Weighted clusters for the spin-1/2 Heisenberg model on a bond-depleted square lattice, J = (1, 1, 1, 1)

Spins 1/2 sit on an infinite square lattice with 1/8 of its bonds removed. Its 2D cell has eight sites (A1 to A4, B1 to B4), and A2(−1,0) is A2 shifted by (−1,0) cells. Each cell's 14 bonds form four symmetry classes:
class 1, J₁ = 1: A1–B1, A2–B3, A3–B2, A4–B4 (making dimers)
class 2, J₂ = 1: A1–A2, A1–A2(−1,0), A3–A4, A3–A4(−1,0) (making chains)
class 3, J₃ = 1: A1–B1(−1,0), A2–B3(−1,0), A3–B2(1,0), A4–B4(1,0) (making dimers)
class 4, J₄ = 1: B1–B2, B3–B4(0,1) (making dimers)
H = Σ J Sᵢ·Sⱼ counts each bond once, with ħ = 1. Bound the ground-state energy per site, e.

Bounds are rounded outwards (lower ones down, upper ones up). Unless stated otherwise, gaps and percentages come from the printed numbers.

Let c₁, c₂, c₃, c₄ be the means of ⟨S·S⟩ over each class. Then e = 0.5 c₁ + 0.5 c₂ + 0.5 c₃ + 0.25 c₄. Adding angular momenta shows c₁ + c₃ + c₄ ≥ −5/4 on a three-arm star (B1, A1, B2, A1(1,0)) and c₁ + 2c₂ + c₃ ≥ −3/2 on a four-arm star (A1, A2, B1, A2(−1,0), B1(−1,0)). Multiplying by 0.25 and 0.25 and summing gives e ≥ −0.6875.

Any state bounds e from above. These repeat a unit along the given cell vectors, perhaps with commuting or disjoint gates on top, so that interval arithmetic can evaluate them on the infinite lattice.
optimized unit | repeated by | e ≤
eight unentangled spins | (1,0) (0,1) | −0.4375 + 10⁻⁶
eight spins with 14 commuting gates exp(−iθSᶻSᶻ), one a bond, in local axes | (1,0) (0,1) | −0.5777
one 16-site cluster | (2,0) (0,1) | −0.5551
one 16-site cluster joined by three 4-site gates | (2,0) (1,−1) | −0.5929

For Anderson's cluster bound, spread one cell's total couplings, 4 for c₁, 4 for c₂, 4 for c₃ and 2 for c₄, over the matching terms in a cluster, to make an operator W. Averaged over its symmetry copies, ⟨W⟩ = 8e in the ground state, so e ≥ λ/8 for its lowest eigenvalue λ. The weights can be tuned, and other terms added with weights that cancel over equivalent places, since neither changes that average. These are five of 46 clusters tried with tuned weights, each the best trade-off of bound and simplicity in its size range, except V, picked as a weaker contrast:
I, A1 with its four neighbours and two further sites: A1, A2(−1,0), A2, B1(−1,0), B1, A1(−1,0), B2(−1,0)
II, B1 with its three neighbours and five further sites: B1, A1, A1(1,0), B2, A2, A3(−1,0), B1(−1,0), B1(1,0), A2(−1,0)
III, B1 with its three neighbours and seven further sites: B1, A1, A1(1,0), B2, A2, A3(−1,0), B1(−1,0), B1(1,0), A2(−1,0), A3, B2(−1,0)
IV, B1 with its three neighbours and nine further sites: B1, A1, A1(1,0), B2, A2, A3(−1,0), B1(−1,0), B1(1,0), A2(−1,0), A2(1,0), A3, B2(−1,0), A1(−1,0)
V, a class-3 bond with its five neighbours and six further sites: A1, B1(−1,0), A1(−1,0), A2(−1,0), B1, B2(−1,0), A2, A1(1,0), B3(−1,0), A3(−1,0), B2, A3(−2,0), B1(−2,0)

The table has certified lower bounds on e, with the number of free weights in brackets. The gap is from a row's best bound to the best trial state's energy, relative to that energy's magnitude, 0.5929.
cluster | sites | bonds by class | equal weights | tuned weights | added pair terms | added four-site terms | gap | seconds
I | 7 | 2+3+1+1 | −0.7081 | −0.6788 (3) | −0.6755 (5) | none free | 14% | <0.1
II | 9 | 2+3+3+1 | −0.7045 | −0.6644 (5) | −0.6525 (11) | −0.6524 (14) | 10% | 0.2
III | 11 | 4+3+3+2 | −0.6873 | −0.6534 (8) | −0.6447 (25) | not run | 8.7% | 0.7
IV | 13 | 5+5+3+2 | −0.6781 | −0.6436 (11) | −0.6326 (41) | not run | 6.7% | 7
V | 13 | 4+4+6+2 | −0.6895 | −0.6505 (12) | −0.6399 (39) | not run | 7.9% | 5
On IV, tuned weights close 40% of the gap from −0.6781 and added pair terms 13%.

Number the sites of IV from 1 to 13. Each row's terms share its weight evenly.
for | terms | equal weight | mean in a ground state of that W | tuned weight
c₁ | 1–2 | 0.8 | −0.284 | 2.2
c₁ | 3–8 | 0.8 | −0.348 | 0.9
c₁ | 4–11 | 0.8 | −0.393 | 0.6
c₁ | 6–12 | 0.8 | −0.418 | 0.1
c₁ | 7–13 | 0.8 | −0.324 | 0.2
c₂ | 2–5 | 0.8 | −0.363 | 1.1
c₂ | 2–9 | 0.8 | −0.309 | 1.1
c₂ | 3–5 | 0.8 | −0.336 | 0.9
c₂ | 3–10 | 0.8 | −0.348 | 0.9
c₂ | 9–13 | 0.8 | −0.597 | 0
c₃ | 1–3 | 4/3 | −0.415 | 2
c₃ | 2–7 | 4/3 | −0.413 | 1.4
c₃ | 4–6 | 4/3 | −0.471 | 0.6
c₄ | 1–4 | 1 | −0.306 | 1.7
c₄ | 7–12 | 1 | −0.409 | 0.3
Equal weights let c₂ be −0.597 on 9–13 but −0.309 on the equivalent 2–9. Tuning gives these two terms the weights 0 and 1.1, and both means become −0.349 in a mixture of the tuned W's lowest states. For total Sᶻ = 1/2, 3/2, 5/2, 7/2, 9/2, W's lowest levels are −5.1498, −5.1498, −5.0668, −4.8163, −3.4311, and no other sector goes below the least of them. With these rounded weights, interval Cholesky factorization proves W ≥ −5.1498, so e ≥ −0.6438. The table's −0.6436 comes from a separate certificate, with the weights tuned to seven decimals.

That optimum still tells apart operators that the lattice makes equivalent. Added terms equalize the sets (a), (b) and (c) in turn, each the best of up to four tried, using four of the 30 further free weights.
set | added terms | mean just before its turn | weight
(a) | S·S on 2–10 | −0.179 | 0.28
(a) | S·S on 3–9 | −0.190 | 0.04
(a) | S·S on 5–13 | −0.290 | −0.32
(b) | S·S on 2–11 | −0.171 | 0.09
(b) | S·S on 6–13 | −0.299 | −0.09
(c) | S·S on 3–13 | 0.187 | −0.47
(c) | S·S on 9–10 | 0.228 | 0.47
The 15 earlier weights are now 2.22, 0.89, 0.51, 0.11, 0.27, 1.17, 1.14, 0.86, 0.8, 0.03, 1.9, 1.54, 0.56, 1.64, 0.36. With this rounding, W ≥ −5.1188, so e ≥ −0.6399, a gain of 0.0039. With unrounded weights, the three steps bring 38.3%, 19.5% and 42.2% of the gain. The table's −0.6326 comes from a separate certificate, with all 41 free weights tuned to seven decimals.

The best lower bound is the table's entry for IV with added pair terms, whose certificate isn't printed. So −0.6326 ≤ e ≤ −0.5929, which is 0.1554 to 0.1951 below the unentangled state's −0.4375. Quantum Monte Carlo on 1056 sites at temperature 1/40 gives an uncertified −0.6055 ± 0.0001, 68% of the way from the lower bound to the upper.
uncertified mean | optimum of cluster IV | best trial state | difference × coefficient in e
c₁ | −0.3611 | −0.3194 | 0.0209
c₂ | −0.3430 | −0.3239 | 0.0096
c₃ | −0.3617 | −0.3479 | 0.0069
c₄ | −0.3988 | −0.3896 | 0.0023
The last column adds up to 0.0397, which is cluster IV's gap.

Retuning cluster IV, without added terms, at other values of J₄ gives these bounds, beside its uncertified means:
J₄ | e ≥ | c₁ | c₂ | c₃ | c₄
0.25 | −0.5815 | −0.40 | −0.31 | −0.41 | −0.25
0.5 | −0.5990 | −0.39 | −0.32 | −0.40 | −0.31
0.75 | −0.6199 | −0.38 | −0.34 | −0.39 | −0.36
1.25 | −0.6700 | −0.35 | −0.36 | −0.36 | −0.44
1.5 | −0.6986 | −0.33 | −0.37 | −0.34 | −0.47
2 | −0.7617 | −0.30 | −0.39 | −0.30 | −0.53
Used as a trial state at another J₄, the original ground state has energy e + (0.25 c₄)(J₄ − 1), which can't be below that row's bound. Since e ≤ −0.5929, J₄ = 2 gives c₄ ≥ (−0.7617 + 0.5929)/0.25 ≥ −0.676 and J₄ = 0.25 gives c₄ ≤ (−0.5815 + 0.5929)/(−0.1875) ≤ −0.060.